The hyperfine ground state of a manganese ion with 23 nuclei

A spin 2, S₁, has H = Σ A S₁·I (model values, MHz) with 1 × ⁵⁵Mn (I = 5/2, A = 30), 4 × ¹⁴N (I = 1, A = 20), 12 × ¹⁹F (I = 1/2, A = 6), 4 × ¹⁹F (I = 1/2, A = 1) and 2 × ¹H (I = 1/2, A = −2). Bound the lowest energy E₀.

Bounds are rounded outwards (lower ones down, upper ones up), term by term in the sums for δ. Errors come from the printed bounds.

E₀ is at least the sum of the minima of H's parts, and for spins a ≤ b a dot product lies between −a(b+1) and ab. Nucleus by nucleus, E₀ ≥ −30×2×(5/2 + 1) − 4×20×1×(2 + 1) − 12×6×(1/2)×(2 + 1) − 4×1×(1/2)×(2 + 1) − 2×2×2×(1/2) = −568.

Call the groups' total spins S₂ to S₆. A star of bonds has no sign problem, so by Perron–Frobenius the ground state has each at its largest size, K = 5/2 for S₂, 4×1 = 4 for S₃, 12×1/2 = 6 for S₄, 4×1/2 = 2 for S₅ and 2×1/2 = 1 for S₆. Lieb–Mattis gives its total spin, S = |5/2 + 4 + 6 + 2 − 1 − 2| = 23/2. The collinear state gives E₀ ≤ −2×(30×5/2 + 20×4 + 6×6 + 1×2 + 2×1) = −390, and group by group E₀ ≥ −30×2×(5/2 + 1) − 20×2×(4 + 1) − 6×2×(6 + 1) − 1×2×(2 + 1) − 2×2×1 = −504.

Slice the couplings into nested layers, each with one coupling to a sum of spins S(…):
  10 S₁·S₂ ≥ −10×2×(5/2 + 1) = −70
  14 S₁·S(2,3) ≥ −14×2×(13/2 + 1) = −210
  5 S₁·S(2,3,4) ≥ −5×2×(25/2 + 1) = −135
  S₁·S(2,3,4,5) ≥ −1×2×(29/2 + 1) = −31
  −2 S₁·S₆ ≥ −2×2×1 = −4
So E₀ ≥ −450.

The negative couplings give at least −4, and the positive ones can be treated better. Split S₁ into 4 spins 1/2, and minimize each alone. For spin 1/2 and A > 0 the ground state has every group up and the central spin down, mixed with single flip-flops. Its energy is −ΣAK/2 − δ, where the secular equation reads δ = Σ A²K/(2ΣAK + 2δ − A). Here 2ΣAK = 386 and A²K = 30²×5/2 = 2250, 20²×4 = 1600, 6²×6 = 216, 1²×2 = 2. The right side falls with δ, so upper and lower bounds alternate, starting from half the largest A:
  δ ≤ 15 gives δ ≥ 2250/386 + 1600/396 + 216/410 + 2/415 ≥ 5.82 + 4.04 + 0.52 + 0.004 = 10.384
  δ ≥ 10.384 gives δ ≤ 2250/376.768 + 1600/386.768 + 216/400.768 + 2/405.768 ≤ 5.98 + 4.14 + 0.54 + 0.005 = 10.665
  δ ≤ 10.665 gives δ ≥ 2250/377.33 + 1600/387.33 + 216/401.33 + 2/406.33 ≥ 5.962 + 4.13 + 0.538 + 0.004 = 10.634
  δ ≥ 10.634 gives δ ≤ 2250/377.268 + 1600/387.268 + 216/401.268 + 2/406.268 ≤ 5.964 + 4.132 + 0.539 + 0.005 = 10.64
So E₀ ≥ −4 − 4×(386/4 + 10.64) = −432.56.

From above, couple spins of sizes a and b to c (a ⊗ b → c), step by step. In a coupled state Sᵢ acts as gᵢS(X) (projection theorem), with g = 1 at first. Joining X to Y adds the energy G times the product S(X)·S(Y), where G = Σ A gᵢgⱼ over the bonds between them:
  Align S(2,3) to 13/2: g = 5/13 for spin 5/2 and 8/13 for spin 4.
  S₁ with S(2,3), 2 ⊗ 13/2 → 9/2: product (24.75 − 6 − 48.75)/2 = −15, G = 30×(5/13) + 20×(8/13) = 310/13, energy −4650/13; g scales by (6 − 15)/24.75 = −4/11 and 15/11.
  S(1,2,3) with S₄, 9/2 ⊗ 6 → 21/2: product (120.75 − 24.75 − 42)/2 = 27, G = 6×(−4/11) = −24/11, energy −648/11; g scales by (24.75 + 27)/120.75 = 3/7 and 4/7.
  S(1,2,3,4) with S₆, 21/2 ⊗ 1 → 19/2: product (99.75 − 120.75 − 2)/2 = −11.5, G = −2×(−12/77) = 24/77, energy −276/77; g scales by (120.75 − 11.5)/99.75 = 23/21 and −2/21.
  S(1,2,3,4,6) with S₅, 19/2 ⊗ 2 → 23/2: product (143.75 − 99.75 − 6)/2 = 19, G = 1×(−92/539) = −92/539, energy −1748/539.
So E₀ ≤ −4650/13 − 648/11 − 276/77 − 1748/539 < −423.42, with S = 23/2.

Diagonalizing 393 states certifies −431.08 ≤ E₀ ≤ −431.07 MHz. Measured from the upper end, and relative to the 41.07 that it gains below the collinear state, the errors are 333% for nuclei, 178% for groups, 46% for layers, 3.6% for δ and 19% for the coupled state. At total Sᶻ = 23/2, ⟨Sᶻ⟩ ≈ −1.752 for S₁, 2.358 for S₂, 3.867 for S₃, 5.945 for S₄, 1.997 for S₅ and −0.915 for S₆.